Ground-state bootstrap of an anharmonic well in a magnetic field

A spinless particle of unit mass and charge moves in ℝ³, with ħ = 1, in a uniform field B = 2 along z. H = ½(p − A)² + V, with A = ½B(−y, x, 0) and
  V = −3(x² + y² + z²) + (x² + y² + z²)².
Bound the ground energy E₀ on both sides.

Bounds, including those on V and trial energies, are rounded outwards (lower ones down, upper ones up). Widths, growth factors and percentages come from the printed numbers, and keep two significant digits.

Expanded,
  H = 0.5p_x² + 0.5p_y² + 0.5p_z² − xp_y + yp_x + x⁴ + 2x²y² + 2x²z² + y⁴ + 2y²z² + z⁴ − 2.5x² − 2.5y² − 3z².
Means are averaged over the symmetries z → −z; (x, y) → (−x, −y); y → −y with complex conjugation; (x, y) → (y, −x). H also conserves xp_y − yp_x. The equations of motion are
  i[H, x] = p_x + y
  i[H, y] = p_y − x
  i[H, z] = p_z
  i[H, p_x] = p_y − 4x³ − 4xy² − 4xz² + 5x
  i[H, p_y] = −p_x − 4x²y − 4y³ − 4yz² + 5y
  i[H, p_z] = −4x²z − 4y²z − 4z³ + 6z
and stationarity gives
  O = xp_x: ⟨p_x²⟩ + ⟨xp_y⟩ + ⟨yp_x⟩ − 4⟨x⁴⟩ − 4⟨x²y²⟩ − 4⟨x²z²⟩ + 5⟨x²⟩ = 0
  O = yp_y: ⟨p_y²⟩ − ⟨xp_y⟩ − ⟨yp_x⟩ − 4⟨x²y²⟩ − 4⟨y⁴⟩ − 4⟨y²z²⟩ + 5⟨y²⟩ = 0
  O = zp_z: ⟨p_z²⟩ − 4⟨x²z²⟩ − 4⟨y²z²⟩ − 4⟨z⁴⟩ + 6⟨z²⟩ = 0
No operator lowers the ground energy, so ⟨O†[H, O]⟩ ≥ 0:
  O = x − iy: −⟨xp_y⟩ + ⟨yp_x⟩ + ⟨x²⟩ + ⟨y²⟩ + 1 ≥ 0
  O = p_x + ip_y: −⟨p_x²⟩ − ⟨p_y²⟩ + 4⟨x³p_y⟩ − 4⟨x²yp_x⟩ + 4⟨xy²p_y⟩ + 4⟨xz²p_y⟩ − 4⟨y³p_x⟩ − 4⟨yz²p_x⟩ − 5⟨xp_y⟩ + 5⟨yp_x⟩ + 8⟨x²⟩ + 8⟨y²⟩ + 4⟨z²⟩ − 5 ≥ 0
  O = p_x − ip_y: ⟨p_x²⟩ + ⟨p_y²⟩ − 4⟨x³p_y⟩ + 4⟨x²yp_x⟩ − 4⟨xy²p_y⟩ − 4⟨xz²p_y⟩ + 4⟨y³p_x⟩ + 4⟨yz²p_x⟩ + 5⟨xp_y⟩ − 5⟨yp_x⟩ + 8⟨x²⟩ + 8⟨y²⟩ + 4⟨z²⟩ − 5 ≥ 0
  O = p_x − ix: −⟨p_x²⟩ + ⟨xp_y⟩ − ⟨yp_x⟩ − 4⟨x⁴⟩ − 4⟨x²y²⟩ − 4⟨x²z²⟩ + 11⟨x²⟩ + 2⟨y²⟩ + 2⟨z²⟩ − 2 ≥ 0
  O = p_z − iz: −⟨p_z²⟩ − 4⟨x²z²⟩ − 4⟨y²z²⟩ − 4⟨z⁴⟩ + 2⟨x²⟩ + 2⟨y²⟩ + 12⟨z²⟩ − 2.5 ≥ 0
Products of x and p are Weyl-ordered.

The lowest Landau level and V ≥ −2.251, which a sum of squares proves, give E₀ ≥ −1.251. With mixed moments, H equals −1.15 + Σ v†Gv, where the positive pivots of G's Gaussian elimination show that it is a sum of squares:
  v = (x² + y² + z², 1), G = [1, −1.62; −1.62, 2.675], pivots ≈ 1.0, 0.051
    v†Gv = x⁴ + 2x²y² + 2x²z² + y⁴ + 2y²z² + z⁴ − 3.24x² − 3.24y² − 3.24z² + 2.675
  v = (p_y, ip_x, iy, x), G = [0.5, −0.414, −0.597, −0.5; −0.414, 0.5, 0.5, 0.597; −0.597, 0.5, 0.74, 0.604; −0.5, 0.597, 0.604, 0.74], pivots ≈ 0.50, 0.16, 0.027, 0.027
    v†Gv = 0.5p_x² + 0.5p_y² − xp_y + yp_x + 0.74x² + 0.74y² − 1.194
  v = (ip_z, z), G = [0.5, 0.331; 0.331, 0.24], pivots ≈ 0.50, 0.021
    v†Gv = 0.5p_z² + 0.24z² − 0.331
So E₀ ≥ −1.15.

By themselves, squares O†O with O above weight 2 add nothing, since their leading terms can't cancel. They count in the rows that impose both ⟨O†O⟩ ≥ 0 and ⟨O†[H, O]⟩ ≥ 0. The weights are 1 for x, y and z and 2 for each momentum. The table has the least and greatest ⟨H⟩ that the constraints allow, for all O up to a weight, from exactly checked semidefinite duals. The width between them is relative to E₀ − min V ≈ 2.12.

constraints | free moments | lower | upper | width | seconds
squares only | 9 | −1.07 | none | — | 0.04
both, weight 2 | 9 | −1.07 | 0.33 | 0.66 | 0.09
both, weight 3 | 22 | −0.164 | 0.28 | 0.21 | 0.2
both, weight 4 | 44 | −0.12596 | −0.102 | 0.011 | 0.9
both, weight 5 | 83 | −0.1256636 | −0.125646 | 8.3×10⁻⁶ | 5
both, weight 6 | 142 | −0.12566114 | −0.12566112 | 9.4×10⁻⁹ | 52

A trial state with 24 oscillator states a mode gives E₀ ≤ −0.12566103. With constraints left out at weight 4, each bound's distance from the opposite end of the best interval, [−0.12566114, −0.12566112], grows by the factor in brackets:

restriction | lower | upper
momenta appear in no product | −0.37 (×820) | 0.32 (×19)
no product of two momenta | −0.1291 (×12) | −0.043 (×3.5)
no O above weight 2 mixes variables | −0.34 (×720) | 0.32 (×19)
⟨O†[H, O]⟩ ≥ 0 only to weight 3, stationarity kept | −0.164 (×130) | 0.28 (×17)
⟨O†O⟩ only to weight 3 | −0.147 (×71) | 0.01 (×5.7)

With ⟨H⟩ at most the trial state's energy, the constraints bound other means, beside uncertified values.

mean of | certified at weight 4 | an optimum with squares only
L = xp_y − yp_x | [−0.0002, 0.0046] | 0 within 10⁻⁴
x² + y² | [0.7630, 0.7667] | 0.84
(x² + y²)² | [1.0038, 1.0115] | 0.98

The trial states (x + iy)ᵐ exp(−(x² + y²)/4v − z²/1.52) have energies
  m = 0: 0.25/v − 4487/11875 − 3.48v + 8v² ≤ 0.099 at v = 0.35
  m = 1: 0.5/v − 16362/11875 − 6.96v + 24v² ≤ 0.341 at v = 0.28
At B = 0, weight 4 and a trial state put the ground energy in [−0.54232, −0.54212], so the diamagnetic shift is in [0.416458, 0.416659]. Keeping the zero-field state adds B²⟨x² + y²⟩/8 ≈ 0.4547, which is 9.1% above the shift's upper bound. In other fields, at weight 4:

B | E₀ | ⟨xp_y − yp_x⟩
1 | [−0.432, −0.393] | [−0.001, 0.032]
3 | [0.307, 0.343] | [−0.01, 0.35]
4 | [0.71, 0.86] | [0.1, 1.4]